H₄³⁺ as an irregular planar cluster: a lower bound from the local energy, built term by term

An electron moves around these fixed nuclei, with positions (x, y, z) in bohr:
  1: charge 1 at (−2.5, 0, 0)
  2: charge 1 at (0.1, −1.3, 0)
  3: charge 1 at (0.1, 1.4, 0)
  4: charge 1 at (2.2, 0, 0)
E is the ground-state energy. In atomic units, without the constant repulsion between the nuclei, H = −∇²/2 + V, where V is the sum over the nuclei of −(charge)/(distance from the nucleus). Write Δ for ∇².
A variational calculation with many Gaussians gives E ≈ −1.7911 (computed). The task is to prove a lower bound without a basis set.

Terms that are alike share a coefficient, and are written as sums:
  Σ is over all the nuclei
  Σ_A is over nucleus 1
  Σ_B is over nucleus 2
  Σ_C is over nucleus 3
  Σ_D is over nucleus 4
  Σ_K is over the pair (2, 4), 2.5 apart
  Σ_L is over the pair (3, 4), 2.5 apart
  Σ_M is over the pair (2, 3), 2.7 apart
  Σ_N is over the pair (1, 2), 2.9 apart
  Σ_O is over the pair (1, 3), 3.0 apart
  Σ_T is over the triple (2, 3, 4)
  Σ_U is over the triple (1, 2, 3)
Inside a sum, a, b and d are the electron's distances from the first, second and third nucleus. So |∇a| = 1 and Δa = 2/a, and c = ∇a·∇b is the cosine of the angle between the directions to the two nuclei. Also r² = x² + y² + z².

The local energy of φ = exp(−S) is
  W = Hφ/φ = V + ΔS/2 − |∇S|²/2.
For any state ψ, integration by parts gives ⟨ψ|H − W|ψ⟩ = ∫|∇ψ − ψ∇φ/φ|²/2 ≥ 0, so E ≥ inf W (Barta's inequality). Here S must be finite inside the region. It may have cusps, but no kink across a surface, which would add a delta function to W. W is concave in the coefficients of S, so optimizing them is a convex problem with one constraint for each configuration, and only a few constraints are active. Adding a multiple of f to S changes W at the rate Δf/2 − ∇S·∇f. It can raise the best bound by at most its coefficient times the sum of these rates, weighted by the active constraints' Lagrange multipliers. Limits are for ε → 0⁺. Where W diverges, the constraint is that its leading coefficient is not negative, and the rates are those of that coefficient. The rates use the printed coefficients. Multipliers and optimized values are only computed. The multipliers add up to 1, apart from those where W diverges, and negligible ones are left out. “Proved” means that W ≥ the bound was verified for all configurations by interval arithmetic on boxes, with 1/r as a coordinate far away, and with each pole bounded through its coefficient. Proved bounds are rounded down, and the gaps and their percentages come from the bounds and E as printed.

Start with S = α Σ_A(a) + β Σ_B(a) + γ Σ_C(a) + δ Σ_D(a), a product of orbitals on all the nuclei. W's poles at the nuclei must not be negative, so α ≥ 1, β ≥ 1, γ ≥ 1 and δ ≥ 1. But far away all the ∇a are parallel, so |∇S|² tends to at least 16, and the best bound is only −8. S needs each cusp only near its own nucleus.

Each new term comes from a scan of simple ones, with additive constants sized from the variational calculation. Every candidate in turn is added, with all the coefficients roughly optimized, and one is picked by how close its bound comes to the computed E, with a penalty for a long formula. The other candidates shown are sampled afterwards, favouring those that gain, but leaving out any that beat it or nearly tie. Pairs of the candidates shown are tried too, though some may be skipped. A pair is kept only if it looks clearly better than those tried that include the term picked and have no tiny coefficient. The search also tries dropping a term that it added earlier, or changing any additive constant in it. These tries are reported only when they are adopted.

Round 1. About 320 candidates are tried for a term ηf, including these:
  f = Σ_M(1/(a + b)), Δf = Σ_M(−2/(a(a + b)²) − 2/(b(a + b)²) + 4(1 + c)/(a + b)³).
  f = Σ_D(1/(0.5 + a²)), Δf = Σ_D(8a²/(0.5 + a²)³ − 6/(0.5 + a²)²).
  f = y/(5 + r²)², Δf = 24r²y/(5 + r²)⁴ − 20y/(5 + r²)³.
  f = ln(Σ(exp(−0.8a))), for which, with m for the sum, ∇m = Σ((−0.8 exp(−0.8a))∇a), Δm = Σ((0.64 − 1.6/a) exp(−0.8a)) and Δf = Δm/m − |∇m|²/m².
With all the coefficients optimized again:
  f | best η | bound
  Σ_M(1/(a + b)) | −3.8 | −5.33
  Σ_D(1/(0.5 + a²)) | no gain (meaning under about 1% of what is left to gain)
  y/(5 + r²)² | no gain
  ln(Σ(exp(−0.8a))) | −1.6 | −1.86
Keep ln(Σ(exp(−0.8a))), so that S = α Σ_A(a) + β Σ_B(a) + γ Σ_C(a) + δ Σ_D(a) + η ln(Σ(exp(−0.8a))).
With η = −1.58, δ = 0.03, γ = 0.12, β = 0.13 and α = −0.007, E ≥ −1.864 is proved, which leaves a gap of 0.073 to the computed E.
At the optimum, the active constraints are:
  (1) (0.19, −0.1, 0.92), 1.5 from nucleus 2: multiplier 0.72
  (2) (−0.09, −1.83, 0), 0.56 from nucleus 2: multiplier 0.13
  (3) (−0.06, 1.93, 0), 0.55 from nucleus 3: multiplier 0.12
  (4) (2.37, 0, 0), 0.17 from nucleus 4: multiplier 0.03

Round 2. About 290 candidates are tried for a term ζf, including these:
  f = Σ_T(ln(a + b + d)).
  f = ln(Σ(1/(5 + a)²)), for which, with m for the sum, ∇m = Σ((−2/(5 + a)³)∇a), Δm = Σ(6/(5 + a)⁴ − 4/(a(5 + a)³)) and Δf = Δm/m − |∇m|²/m².
  f = Σ_N((a − b)⁴), Δf = Σ_N(8(a − b)³/a − 8(a − b)³/b + 24(1 − c)(a − b)²).
  f = √(5 + r²), Δf = 3/√(5 + r²) − r²/((5 + r²)√(5 + r²)).
  f = Σ_O(a/(0.5 + b)), Δf = Σ_O(2/(a(0.5 + b)) − 2a/(b(0.5 + b)²) − 2c/(0.5 + b)² + 2a/(0.5 + b)³).
With all the coefficients optimized again:
  f | rates at (1), (2), (3), (4) | weighted sum | best ζ | bound
  Σ_T(ln(a + b + d)) | 0.024, −0.32, −0.32, 0.36 | −0.052 | −0.15 | −1.856
  ln(Σ(1/(5 + a)²)) | 0.011, 0.083, 0.084, −0.62 | 0.010 | 1.2 | −1.853
  Σ_N((a − b)⁴) | 16, 19, 0.070, −8.9 | 14 | 0.00020 | −1.860
  √(5 + r²) | 0.29, −0.43, −0.48, −0.69 | 0.075 | 0.55 | −1.837
  Σ_O(a/(0.5 + b)) | 0.17, 0.20, 1.0, 0.094 | 0.27 | 0.0049 | −1.860
Keep √(5 + r²), so that S = α Σ_A(a) + β Σ_B(a) + γ Σ_C(a) + δ Σ_D(a) + η ln(Σ(exp(−0.8a))) + ζ√(5 + r²).
With ζ = 0.5, η = −1.8, δ = −0.1, γ = −0.042, β = −0.037 and α = −0.123, E ≥ −1.839 is proved, which leaves a gap of 0.048.
At the optimum, the active constraints are:
  (1) (−0.5, 1.86, 0), 0.76 from nucleus 3: multiplier 0.34
  (2) (0.8, 0, 0), 1.4 from nucleus 4: multiplier 0.32
  (3) (0.9, −1.4, 0), 0.81 from nucleus 2: multiplier 0.24
  (4) (−0.5, −1.7, 0), 0.72 from nucleus 2: multiplier 0.1

Round 3. About 290 candidates are tried for a term κf, including these:
  f = z²/(5 + r²), Δf = 2/(5 + r²) − 14z²/(5 + r²)² + 8r²z²/(5 + r²)³.
  f = Σ_U(abd/(a + b + d)²).
  f = Σ_N(1/(2 + ab)), Δf = Σ_N(−2a/(b(2 + ab)²) − 2b/(a(2 + ab)²) − 2c/(2 + ab)² + 2a²/(2 + ab)³ + 2b²/(2 + ab)³ + 4abc/(2 + ab)³).
  f = Σ_M((a − b)²), Δf = Σ_M(12 − 4a/b − 4b/a − 4c).
  f = ln(2 Σ_A(exp(−a)) + Σ_B(exp(−a)) + Σ_C(exp(−a)) + Σ_D(exp(−a))).
One more from the sample is left out, because its weighted sum of rates is unreliable.
With all the coefficients optimized again:
  f | rates at (1), (2), (3), (4) | weighted sum | best κ | bound
  z²/(5 + r²) | 0.11, 0.18, 0.13, 0.12 | 0.14 | 0.050 | −1.8324
  Σ_U(abd/(a + b + d)²) | −0.044, 0.012, 0.015, −0.031 | −0.011 | −0.38 | −1.8345
  Σ_N(1/(2 + ab)) | 0.031, −0.0020, 0.090, 0.082 | 0.040 | 0.063 | −1.8352
  Σ_M((a − b)²) | −4.0, 3.2, −2.4, −4.0 | −1.3 | −0.011 | −1.8249
  ln(2 Σ_A(exp(−a)) + Σ_B(exp(−a)) + Σ_C(exp(−a)) + Σ_D(exp(−a))) | 0.21, −0.14, −0.0024, 0.13 | 0.039 | 0.41 | −1.8255
Keep Σ_M((a − b)²), so that S = α Σ_A(a) + β Σ_B(a) + γ Σ_C(a) + δ Σ_D(a) + η ln(Σ(exp(−0.8a))) + ζ√(5 + r²) + κ Σ_M((a − b)²).
With κ = −0.01, ζ = 0.7, η = −1.79, δ = −0.08, γ = −0.11, β = −0.11 and α = −0.115, E ≥ −1.827 is proved, which leaves a gap of 0.036.
At the optimum, the active constraints are:
  (1) (0.7, −0.3, 0), 1.2 from nucleus 2: multiplier 0.46
  (2) (−0.67, 1.95, 0), 0.95 from nucleus 3: multiplier 0.33
  (3) (2.8, 0, 0), 0.60 from nucleus 4: multiplier 0.12
  (4) (−0.6, −1.5, 0), 0.73 from nucleus 2: multiplier 0.07
  (5) (0.2, 0, 2.2), 2.6 from nuclei 2 and 3: multiplier 0.02
  (6) (0.1 + ε, −1.3, 0), on nucleus 2: εW → β − 0.592η − 5.4κ − 1 (to three digits), multiplier 0.069

Round 4. About 280 candidates are tried for a term νf, including these:
  f = Σ_M(ln(a + b)), Δf = Σ_M(2/(a(a + b)) + 2/(b(a + b)) − 2(1 + c)/(a + b)²).
  f = ln(2 Σ_A(exp(−a)) + Σ_B(exp(−a)) + Σ_C(exp(−a)) + Σ_D(exp(−a))).
  f = Σ_C(√(5 + a²)), Δf = Σ_C(3/√(5 + a²) − a²/((5 + a²)√(5 + a²))).
  f = Σ_T(abd/(a + b + d)³).
  f = Σ_L(b/(1 + a)), Δf = Σ_L(2/(b(1 + a)) − 2b/(a(1 + a)²) − 2c/(1 + a)² + 2b/(1 + a)³).
With all the coefficients optimized again:
  f | rates at (1), (2), (3), (4), (5), (6) | weighted sum | best ν | bound
  Σ_M(ln(a + b)) | 0.385, −0.358, −0.395, −0.182, −0.335, 0.370 | 0.018 | 0.058 | −1.824
  ln(2 Σ_A(exp(−a)) + Σ_B(exp(−a)) + Σ_C(exp(−a)) + Σ_D(exp(−a))) | −0.17, 0.41, 0.10, 0.021, 0.86, −0.79 | 0.033 | 0.40 | −1.814
  Σ_C(√(5 + a²)) | 0.44, 0.091, −0.80, −0.41, −0.48, 0 | 0.098 | 0.012 | −1.824
  Σ_T(abd/(a + b + d)³) | −0.022, −0.0067, −0.0064, −0.0017, −0.0025, 0.048 | −0.010 | −0.41 | −1.823
  Σ_L(b/(1 + a)) | 0.28, −0.097, 0.021, −0.086, 0.0033, 0 | 0.093 | 0.0050 | −1.825
Keep ln(2 Σ_A(exp(−a)) + Σ_B(exp(−a)) + Σ_C(exp(−a)) + Σ_D(exp(−a))), so that S = α Σ_A(a) + β Σ_B(a) + γ Σ_C(a) + δ Σ_D(a) + η ln(Σ(exp(−0.8a))) + ζ√(5 + r²) + κ Σ_M((a − b)²) + ν ln(2 Σ_A(exp(−a)) + Σ_B(exp(−a)) + Σ_C(exp(−a)) + Σ_D(exp(−a))).
With ν = 0.4, κ = −0.009, ζ = 0.65, η = −2.35, δ = −0.096, γ = −0.114, β = −0.109 and α = −0.124, E ≥ −1.816 is proved, which leaves a gap of 0.025.
At the optimum, the active constraints with the largest multipliers are:
  (1) (0.56, −0.88, 0.01), 0.62 from nucleus 2: multiplier 0.3
  (2) (−0.2, 1.6, 1.1), 1.2 from nucleus 3: multiplier 0.2
  (3) (−0.6, 1.9, 0), 0.86 from nucleus 3: multiplier 0.16
  (4) (−0.8, 0, 0), 1.6 from nucleus 2: multiplier 0.16

Round 5. About 280 candidates are tried for a term τf, including these:
  f = ln(Σ_A(exp(−1.2a)) + Σ_B(exp(−1.2a)) + Σ_C(exp(−1.2a)) + 2 Σ_D(exp(−1.2a))).
  f = ln(Σ_A(exp(−a)) + Σ_B(exp(−a)) + Σ_C(exp(−a)) + 0.5 Σ_D(exp(−a))).
  f = ln(Σ_A(exp(−a)) + Σ_B(exp(−a)) + Σ_C(exp(−a)) + 2 Σ_D(exp(−a))).
  f = Σ_K(a/(5 + b)), Δf = Σ_K(2/(a(5 + b)) − 2a/(b(5 + b)²) − 2c/(5 + b)² + 2a/(5 + b)³).
  f = Σ_T(ln(a + b + d)).
  f = ln(Σ_A(exp(−1.2a)) + Σ_B(exp(−1.2a)) + 0.7 Σ_C(exp(−1.2a)) + Σ_D(exp(−1.2a))).
With all the coefficients optimized again:
  f | best τ | bound
  ln(Σ_A(exp(−1.2a)) + Σ_B(exp(−1.2a)) + Σ_C(exp(−1.2a)) + 2 Σ_D(exp(−1.2a))) | 0.10 | −1.8113
  ln(Σ_A(exp(−a)) + Σ_B(exp(−a)) + Σ_C(exp(−a)) + 0.5 Σ_D(exp(−a))) | −0.11 | −1.8127
  ln(Σ_A(exp(−a)) + Σ_B(exp(−a)) + Σ_C(exp(−a)) + 2 Σ_D(exp(−a))) | 0.22 | −1.8096
  Σ_K(a/(5 + b)) | 0.074 | −1.8136
  Σ_T(ln(a + b + d)) | no gain
  ln(Σ_A(exp(−1.2a)) + Σ_B(exp(−1.2a)) + 0.7 Σ_C(exp(−1.2a)) + Σ_D(exp(−1.2a))) | no gain
Keep ln(Σ_A(exp(−a)) + Σ_B(exp(−a)) + Σ_C(exp(−a)) + 2 Σ_D(exp(−a))), so that S = α Σ_A(a) + β Σ_B(a) + γ Σ_C(a) + δ Σ_D(a) + η ln(Σ(exp(−0.8a))) + ζ√(5 + r²) + κ Σ_M((a − b)²) + ν ln(2 Σ_A(exp(−a)) + Σ_B(exp(−a)) + Σ_C(exp(−a)) + Σ_D(exp(−a))) + τ ln(Σ_A(exp(−a)) + Σ_B(exp(−a)) + Σ_C(exp(−a)) + 2 Σ_D(exp(−a))).
With τ = 0.2, ν = 0.53, κ = −0.008, ζ = 0.7, η = −2.86, δ = −0.11, γ = −0.152, β = −0.155 and α = −0.143, E ≥ −1.8101 is proved, which leaves a gap of 0.019.

So far, S = −0.143 Σ_A(a) − 0.155 Σ_B(a) − 0.152 Σ_C(a) − 0.11 Σ_D(a) − 2.86 ln(Σ(exp(−0.8a))) + 0.7√(5 + r²) − 0.008 Σ_M((a − b)²) + 0.53 ln(2 Σ_A(exp(−a)) + Σ_B(exp(−a)) + Σ_C(exp(−a)) + Σ_D(exp(−a))) + 0.2 ln(Σ_A(exp(−a)) + Σ_B(exp(−a)) + Σ_C(exp(−a)) + 2 Σ_D(exp(−a)))
gives E ≥ −1.8101. The gap is 1.1% of the binding energy, −E.

The search went further. Those steps are left out, as each gained little or was not proved, but they did lead to a better bound. The best one proved is E ≥ −1.8079, which leaves a gap of 0.017, and comes from
  S = −0.174 Σ_A(a) − 0.161 Σ_B(a) − 0.16 Σ_C(a) − 0.146 Σ_D(a) − 2.89 ln(Σ(exp(−0.8a))) + 0.75√(5 + r²) − 0.007 Σ_M((a − b)²) + 0.53 ln(2 Σ_A(exp(−a)) + Σ_B(exp(−a)) + Σ_C(exp(−a)) + Σ_D(exp(−a))) + 0.2 ln(Σ_A(exp(−a)) + Σ_B(exp(−a)) + Σ_C(exp(−a)) + 2 Σ_D(exp(−a))) − 0.014x²/(0.5 + r²).